Ground-state bootstrap of coupled anharmonic modes

On the whole of ℝ², with ħ = 1, H = ½(p_x² + p_y²) + V and
  V = 0.25x⁴ − y² + 0.25y⁴ + 2x²y² + x³y.
Bound the ground energy E₀ on both sides.

Bounds, including derived ones, are rounded outwards (lower ones down, upper ones up). Widths, growth factors and percentages come from the printed numbers, and keep two significant digits.

The ground state is invariant under (x, y) → (−x, −y). The partial derivatives of V are
  V_x = x³ + 3x²y + 4xy²
  V_y = x³ + 4x²y + y³ − 2y
Stationarity, ⟨[H, O]⟩ = 0, gives
  O = xp_x: ⟨p_x²⟩ = ⟨x⁴⟩ + 3⟨x³y⟩ + 4⟨x²y²⟩
  O = yp_y: ⟨p_y²⟩ = ⟨x³y⟩ + 4⟨x²y²⟩ + ⟨y⁴⟩ − 2⟨y²⟩
  O = xp_y − yp_x: ⟨x⁴⟩ + 3⟨x³y⟩ − 3⟨x²y²⟩ − 3⟨xy³⟩ − 2⟨xy⟩ = 0
So E₀ = ⟨ε⟩, with ε = 0.75x⁴ + 3x³y + 6x²y² + 0.75y⁴ − 2y².

Every state has ⟨O†O⟩ ≥ 0, and the ground state also has ⟨O†[H, O]⟩ ≥ 0, as O cannot lower its energy. For O = ∂_x + W, with a polynomial W, these are ⟨P⟩ ≥ 0 and ⟨N⟩ ≥ 0, where
  P = xV_x + W² − W_x, N = ½V_xx − 2WV_x + 0.5|∇W|², and likewise in the other variables.

From below:
  O = ∂_x + 1.2x + 0.1y: P₁ = x⁴ + 3x³y + 4x²y² + 1.44x² + 0.24xy + 0.01y² − 1.2
  O = ∂_y + 0.1x + 0.3y: P₂ = x³y + 4x²y² + y⁴ + 0.01x² + 0.06xy − 1.91y² − 0.3
  ε − 0.5P₁ − 0.5P₂ = 0.25x⁴ + x³y + 2x²y² + 0.25y⁴ − 0.725x² − 0.15xy − 1.05y² + 0.75
This equals −0.43 + vᵀGv, where the positive pivots of G's Gaussian elimination show that it is a sum of squares:
  v = (y², xy, x², 1), G = [0.25, 0, 0.15, −0.525; 0, 1.7, 0.5, −0.075; 0.15, 0.5, 0.25, −0.3625; −0.525, −0.075, −0.3625, 1.18], pivots ≈ 0.25, 1.7, 0.013, 0.024
Hence E₀ ≥ −0.43.

From above:
  O = ∂_x + 2.4x + 0.1y: N₃ = −4.8x⁴ − 14.6x³y − 19.8x²y² − 0.8xy³ + 1.5x² + 3xy + 2y² + 2.885
  O = ∂_y + 0.1x + 2.6y: N₄ = −0.2x⁴ − 6x³y − 20.8x²y² − 0.2xy³ − 5.2y⁴ + 2x² + 0.4xy + 11.9y² + 2.385
  −ε − 0.22N₃ − 0.15N₄ = 0.336x⁴ + 1.112x³y + 1.476x²y² + 0.206xy³ + 0.03y⁴ − 0.63x² − 0.72xy − 0.225y² − 0.99245
This equals −1.45 + vᵀGv:
  v = (y², xy, x², 1), G = [0.03, 0.103, 0.085, −0.1125; 0.103, 1.306, 0.556, −0.36; 0.085, 0.556, 0.336, −0.315; −0.1125, −0.36, −0.315, 0.45755], pivots ≈ 0.030, 0.95, 0.022, 0.034
Hence E₀ ≤ 1.45.

Give weight 1 to x and y and weight 2 to each momentum. Both conditions, for all O up to a total weight, and stationarity, for products of two such O, form a semidefinite program in the moments. Its least and greatest ⟨H⟩ bound E₀, and its duals are checked exactly. The width between the bounds is relative to the zero-point energy, E₀ − min V ≈ 1.60.

constraints | free moments | lower | upper | width | seconds
⟨V⟩ with position moments only | 8 | −1.0001 | none | — | 0.01
weight 2, without ⟨O†[H, O]⟩ ≥ 0 | 7 | −0.36 | none | — | 0.01
weight 2 (8 operators) | 7 | −0.36 | 1.36 | 1.1 | 0.02
weight 3 (16 operators) | 15 | 0.579 | 0.83 | 0.16 | 0.05
weight 4 (30 operators) | 24 | 0.60372 | 0.631 | 0.017 | 0.1
weight 5 (50 operators) | 39 | 0.6040129 | 0.60422 | 1.3×10⁻⁴ | 0.4
weight 6 (80 operators) | 55 | 0.60401589 | 0.6040174 | 9.4×10⁻⁷ | 2
weight 7 (120 operators) | 79 | 0.60401595 | 0.60401597 | 1.3×10⁻⁸ | 8

Trial states give E₀ ≤ 0.691 (Hartree product) and E₀ ≤ 0.60401596 (44 oscillator states a variable). The bootstrap's upper bound passes the first at weight 4.

With constraints left out at weight 5, each bound's distance from the opposite end of the best interval, [0.60401595, 0.60401596], grows by the factor in brackets:

restriction | lower | upper
no O above weight 2 mixes variables | 0.554 (×16000) | 0.87 (×1300)
⟨O†[H, O]⟩ ≥ 0 only to weight 4, stationarity kept | 0.60372 (×97) | 0.631 (×130)
⟨O†O⟩ only to weight 4 | 0.603990 (×8.5) | 0.6093 (×26)
no O of weight 5 acts on x | 0.60372 (×97) | 0.620 (×78)
no O of weight 5 acts on y | 0.60373 (×93) | 0.626 (×110)

The same constraints bound other means. The further columns are uncertified.

mean of | certified at weight 5 | a loose optimum at weight 2, without ⟨O†[H, O]⟩ ≥ 0 | Hartree product state
x² | [0.33682, 0.33688] | 0.43 | 0.27
y² | [0.69652, 0.69670] | 1.81 | 0.64
xy | [−0.08229, −0.08224] | −0.10 | 0 within 10⁻⁴
x⁴ | [0.35213, 0.35224] | 1.25 | 0.22
p_x² | [0.82503, 0.82515] | 0.59 | 0.92

O = −0.28x + y − 0.01x³ − 0.09x²y + 0.09xy² has zero mean, ⟨O[H, O]⟩ ≤ 0.4896 and ⟨O²⟩ ≥ 0.7131, so E₁ − E₀ ≤ 0.687 (diagonalization gives 0.664). A Gaussian with variances 0.28 and 0.56 gives E₀ ≤ 0.718, above the best upper bound by 7.1% of the zero-point energy. The harmonic approximation min V + ½Σω, with min V ≈ −1 and ω ≈ 2, 2.83, gives 1.415, which is provably too high.